Tsirelson's bound for a Bell operator with 5 + 5 observables

Hermitian operators Aᵢ on one system and Bⱼ on another all square to 1. Let E₀ be the least mean of H over all such operators and all states. Does the bound for numbers ±1 still hold?
  (a) H = A₁(B₁ + B₂ + B₃) + A₂(B₁ + B₃ + 2B₄) + A₃(B₁ − B₄) + A₄(2B₁ + B₄ + B₅) + A₅(2B₂ − B₃ − B₅)
  (b) H = A₁(B₁ + 2B₂ + 2B₃) + A₂(B₁ + B₃ + B₄) + A₃(B₁ − B₄) + A₄(2B₁ − B₄ − B₅) + A₅(2B₂ − B₃ − B₅)
  (c) H = A₁(2B₁ + 2B₂ + B₃) + A₂(B₁ + 2B₃ + 2B₄) + A₃(2B₁ − 2B₄) + A₄(2B₁ + 2B₄ − B₅) + A₅(B₂ + 2B₃ + B₅)

Bounds are rounded outwards (lower ones down, upper ones up). Percentages come from the rounded numbers as printed.

(a) Write H = Σ AᵢCᵢ. With numbers ±1, the best A's give −Σ|Cᵢ|, and B₁ = 1 loses nothing. The signs of the B's give Σ|Cᵢ| = 11 for +++++, 11 for ++++−, 7 for +++−+, 7 for +++−−, 9 for ++−++, 9 for ++−+−, 9 for ++−−+, 9 for ++−−−, 13 for +−+++, 9 for +−++−, 9 for +−+−+, 5 for +−+−−, 9 for +−−++, 5 for +−−+−, 9 for +−−−+, 5 for +−−−−. So classically H ≥ −13.

For operators, with braces for anticommutators,
  C₁² = 3 + {B₁, B₂} + {B₁, B₃} + {B₂, B₃}
  C₂² = 6 + {B₁, B₃} + 2{B₁, B₄} + 2{B₃, B₄}
  C₃² = 2 − {B₁, B₄}
  C₄² = 6 + 2{B₁, B₄} + 2{B₁, B₅} + {B₄, B₅}
  C₅² = 6 − 2{B₂, B₃} − 2{B₂, B₅} + {B₃, B₅}
Weights are chosen roughly in proportion to 1/√⟨Cᵢ²⟩ at a numerical minimum of ⟨H⟩. The anticommutators cancel or fit into squares: W = 2C₁² + C₂² + 5C₃² + C₄² + C₅² = 34 + 2{B₁, B₂} + 3{B₁, B₃} − {B₁, B₄} + 2{B₁, B₅} − 2{B₂, B₅} + 2{B₃, B₄} + {B₃, B₅} + {B₄, B₅} = 52 − [2(−B₁ + B₂ + B₅)² + (1/2)(2B₁ − 3B₃ + B₄)² + (1/2)(−B₃ − B₄ + 2B₅)² + (B₃ − B₄)²] ≤ 52. As ⟨AᵢCᵢ⟩² ≤ ⟨Cᵢ²⟩, Cauchy–Schwarz gives ⟨H⟩² ≤ (1/2 + 1 + 1/5 + 1 + 1)·52 = 962/5, and E₀ ≥ −13.8709.

In a singlet, spin components along unit vectors a and b have the mean product −a·b, so an Aᵢ along Cᵢ gives minus its length. With Pauli matrices Z and X, take B₁ = Z, B₂ = X, B₃ = (4/5)Z − (3/5)X, B₄ = (3/5)Z − (4/5)X, B₅ = (3/5)Z − (4/5)X. Then
  C₁ = (9/5)Z + (2/5)X, of length √85/5
  C₂ = 3Z − (11/5)X, of length √346/5
  C₃ = (2/5)Z + (4/5)X, of length 2√5/5
  C₄ = (16/5)Z − (8/5)X, of length 8√5/5
  C₅ = −(7/5)Z + (17/5)X, of length 13√2/5
and ⟨H⟩ ≤ −13.7132, which breaks the classical bound.

Hence −13.8709 ≤ E₀ ≤ −13.7132, a gap of 22% of the trial state's violation of the classical bound (13.7132 − 13 = 0.7132).

(b) The signs of the B's give Σ|Cᵢ| = 8 for +++++, 12 for ++++−, 10 for +++−+, 14 for +++−−, 4 for ++−++, 8 for ++−+−, 8 for ++−−+, 12 for ++−−−, 8 for +−+++, 8 for +−++−, 10 for +−+−+, 10 for +−+−−, 6 for +−−++, 6 for +−−+−, 10 for +−−−+, 10 for +−−−−. So classically H ≥ −14.

For operators,
  C₁² = 9 + 2{B₁, B₂} + 2{B₁, B₃} + 4{B₂, B₃}
  C₂² = 3 + {B₁, B₃} + {B₁, B₄} + {B₃, B₄}
  C₃² = 2 − {B₁, B₄}
  C₄² = 6 − 2{B₁, B₄} − 2{B₁, B₅} + {B₄, B₅}
  C₅² = 6 − 2{B₂, B₃} − 2{B₂, B₅} + {B₃, B₅}
Then W = 2C₁² + 4C₂² + 4C₃² + 2C₄² + 3C₅² = 68 + 4{B₁, B₂} + 8{B₁, B₃} − 4{B₁, B₄} − 4{B₁, B₅} + 2{B₂, B₃} − 6{B₂, B₅} + 4{B₃, B₄} + 3{B₃, B₅} + 2{B₄, B₅} = 117 − [(1/5)(4B₁ − 4B₃ + 5B₄ − 2B₅)² + (1/11)(−4B₁ + 11B₂ − 2B₃ + 6B₅)² + (1/2145)(156B₁ − 76B₃ + 107B₅)² + (1/897)(11B₃ + 23B₅)² + (14/23)B₃²] ≤ 117. So ⟨H⟩² ≤ (1/2 + 1/4 + 1/4 + 1/2 + 1/3)·117 = 429/2, and E₀ ≥ −√858/2 ≥ −14.6459.

Take B₁ = Z, B₂ = Z, B₃ = (3/5)Z + (4/5)X, B₄ = −(3/5)Z + (4/5)X, B₅ = −(4/5)Z + (3/5)X. Then
  C₁ = (21/5)Z + (8/5)X, of length √505/5
  C₂ = Z + (8/5)X, of length √89/5
  C₃ = (8/5)Z − (4/5)X, of length 4√5/5
  C₄ = (17/5)Z − (7/5)X, of length 13√2/5
  C₅ = (11/5)Z − (7/5)X, of length √170/5
and ⟨H⟩ ≤ −14.4547, which breaks the classical bound.

Hence −14.6459 ≤ E₀ ≤ −14.4547, a gap of 42% of the trial state's violation of the classical bound (14.4547 − 14 = 0.4547).

(c) The signs of the B's give Σ|Cᵢ| = 17 for +++++, 17 for ++++−, 15 for +++−+, 13 for +++−−, 7 for ++−++, 11 for ++−+−, 11 for ++−−+, 13 for ++−−−, 11 for +−+++, 11 for +−++−, 9 for +−+−+, 7 for +−+−−, 7 for +−−++, 11 for +−−+−, 11 for +−−−+, 13 for +−−−−. So classically H ≥ −17.

For operators,
  C₁² = 9 + 4{B₁, B₂} + 2{B₁, B₃} + 2{B₂, B₃}
  C₂² = 9 + 2{B₁, B₃} + 2{B₁, B₄} + 4{B₃, B₄}
  C₃² = 8 − 4{B₁, B₄}
  C₄² = 9 + 4{B₁, B₄} − 2{B₁, B₅} − 2{B₄, B₅}
  C₅² = 6 + 2{B₂, B₃} + {B₂, B₅} + 2{B₃, B₅}
Then W = 2C₁² + 2C₂² + 5C₃² + 3C₄² + 3C₅² = 121 + 8{B₁, B₂} + 8{B₁, B₃} − 4{B₁, B₄} − 6{B₁, B₅} + 10{B₂, B₃} + 3{B₂, B₅} + 8{B₃, B₄} + 6{B₃, B₅} − 6{B₄, B₅} = 189 − [(1/2)(2B₁ − 4B₃ + 4B₄ + 3B₅)² + (3/2)(2B₁ − 2B₂ + B₅)² + (2/3)(3B₁ − B₂ − 2B₃)² + (34/3)(B₂ − B₃)²] ≤ 189. So ⟨H⟩² ≤ (1/2 + 1/2 + 1/5 + 1/3 + 1/3)·189 = 1764/5, and E₀ ≥ −42√5/5 ≥ −18.7830.

Take B₁ = Z, B₂ = Z, B₃ = Z, B₄ = (1/2)Z + (√3/2)X, B₅ = (1/2)Z − (√3/2)X. Then
  C₁ = 5Z, of length 5
  C₂ = 4Z + √3 X, of length √19
  C₃ = Z − √3 X, of length 2
  C₄ = (5/2)Z + (3√3/2)X, of length √13
  C₅ = (7/2)Z − (√3/2)X, of length √13
and ⟨H⟩ = −7 − 2√13 − √19 ≤ −18.5700, which breaks the classical bound.

Hence −18.7830 ≤ E₀ ≤ −18.5700, a gap of 14% of the trial state's violation of the classical bound (18.57 − 17 = 1.57).